A ground-state bootstrap for a spin-½ chain with XIZ, YYX and X terms

Each site n ∈ ℤ has a spin ½, with Pauli matrices Xₙ, Yₙ, Zₙ, and

H = Σₙ [XₙZₙ₊₂ − 2 YₙYₙ₊₁Xₙ₊₂ − 1.5 Xₙ].

Without a trial state, bound ⟨YₙYₙ₊₁Xₙ₊₂⟩ and the energy per site, e, in every translation-invariant ground state.

Bounds are rounded outwards (lower ones down, upper ones up). Widths and percentages come from the printed bounds.

A ground state is stationary and no local operator A can lower its energy, so ⟨[H, A]⟩ = 0 and ⟨A†[H, A]⟩ ≥ 0. Here

[H, Xₙ] = 2i(Xₙ₋₂Yₙ + 2Yₙ₋₁ZₙXₙ₊₁ + 2ZₙYₙ₊₁Xₙ₊₂),
[H, Yₙ] = 2i(−1.5Zₙ − Xₙ₋₂Xₙ + ZₙZₙ₊₂ − 2Yₙ₋₂Yₙ₋₁Zₙ),
[H, Zₙ] = 2i(1.5Yₙ − YₙZₙ₊₂ + 2Yₙ₋₂Yₙ₋₁Yₙ − 2Yₙ₋₁XₙXₙ₊₁ − 2XₙYₙ₊₁Xₙ₊₂).

A semidefinite program over locally translation-invariant density matrices on four spins gives only ⟨YₙYₙ₊₁Xₙ₊₂⟩ ≥ −0.708. Each line adds one equation, or the real part of one inequality, rescaled and with its strings translated to the origin. It was picked for its gain and brevity, from up to 12 violated ones tried at that step. Its value at the previous optimum and the program's new bound follow.
- A = Z₁: ⟨3X₁ − 2X₁Z₃ + 12Y₁Y₂X₃⟩ ≥ 0 (was −8.49), and now ⟨YₙYₙ₊₁Xₙ₊₂⟩ ≥ −0.275.
- A = 2X₁ + X₂ − iZ₁Y₂: ⟨5X₁ + 2X₁Z₂ + 8X₁Z₃ + 4X₁X₂X₃ − 24Y₁Y₂X₃ + 8Z₁Z₂X₃⟩ ≤ 0 (was 11.77), and now ⟨YₙYₙ₊₁Xₙ₊₂⟩ ≥ −0.231.
- A = Y₁ + 3iZ₁: ⟨15X₁ + 6Z₁ − 12Y₁Y₂ − 11X₁Z₃ + 56Y₁Y₂X₃⟩ ≥ 9 (was 0.51), and now ⟨YₙYₙ₊₁Xₙ₊₂⟩ ≥ −0.154.
- A = X₁Y₂: ⟨3X₁Z₂ − 4Z₁X₃ + 2X₁X₂X₃ − 2X₁Z₂Z₄ − 2X₁Y₃Y₄⟩ = 0 (was 3.22), and now ⟨YₙYₙ₊₁Xₙ₊₂⟩ ≥ −0.135.

Starting afresh from e ≤ 2.277:
- A = Y₁Y₂ + 3iZ₁Y₂: ⟨30X₁ + 6Z₁ − 9X₁X₂ − 12Y₁Y₂ − 31X₁Z₃ + 6X₁X₂Z₃ + 40Y₁Y₂X₃ + 6X₁X₂Z₄⟩ ≥ 9 (was −62.01), and now e ≤ 0.436.
- A = Z₁Y₂ + 2iZ₁Z₂: ⟨15X₁ + 4Z₁ − 6X₁X₂ − 11X₁Z₃ + 4X₁X₂Z₃ + 20Y₁Y₂X₃ − 8Y₁Y₂X₃X₄⟩ ≥ 6 (was −3.89), and now e ≤ 0.238.
- A = 2Y₁ + 2iZ₁ + iZ₁X₂: ⟨15X₁ + 16Z₁ + 12X₁X₂ + 8X₁Z₂ − 16Y₁Y₂ − 28X₁Z₃ − 8X₁X₂Z₃ + 76Y₁Y₂X₃ − 16Y₁Y₂X₄ + 16Y₁Y₂X₃X₄⟩ ≥ 24 (was −24.58), and now e ≤ −0.067.
The short conditions tried left ⟨YₙYₙ₊₁Xₙ₊₂⟩ ≤ 0.708 almost or wholly unchanged.

The state may be averaged over complex conjugation and over the Pauli strings that commute with H, which settles many equations. With the remaining ones that fit the window (for single strings A within it), and the inequalities of all A on k adjacent spins, the bounds are as follows. Widths are those of e, relative to the estimate |e| ≈ 2.15297 from the trial state below.

spins | k | equations | ⟨YₙYₙ₊₁Xₙ₊₂⟩ | e | width / |e| | time
3 | 1 | 1 | −0.162 to 1 | −3.001 to 0.127 | 145% | 0.07 s
4 | 2 | 5 | −0.040 to 0.708 | −2.274 to −0.253 | 94% | 0.1 s
5 | 3 | 22 | 0.283 to 0.528 | −2.15930 to −1.331 | 38% | 2 s
6 | 3 | 92 | 0.308 to 0.502 | −2.158 to −1.407 | 35% | 21 s

A matrix-product state of bond dimension 32 has ⟨YₙYₙ₊₁Xₙ₊₂⟩ = 0.3330 and proves e ≤ −2.15297. On five spins:

conditions | ⟨YₙYₙ₊₁Xₙ₊₂⟩
equations only | −0.562 to 0.562
equations, k = 1 | −0.092 to 0.562
equations, k = 2 | 0.021 to 0.559
equations, k = 3 | 0.283 to 0.528
e ≤ −2.15297 only | 0.299 to 0.382
equations, k = 3, e ≤ −2.15297 | 0.329 to 0.355

The interval from commutators, of width 0.245, is 3.0 times wider than the one from the trial energy, of width 0.083. On five spins positivity alone gives e ≥ −2.16188, and commutators raise that to −2.15930, closing about 29% of its gap to −2.15297. Without a trial state, the best bounds are 0.308 ≤ ⟨YₙYₙ₊₁Xₙ₊₂⟩ ≤ 0.502 and −2.158 ≤ e ≤ −1.407. They come from the first table's row for six spins. The programs' certificates are not printed.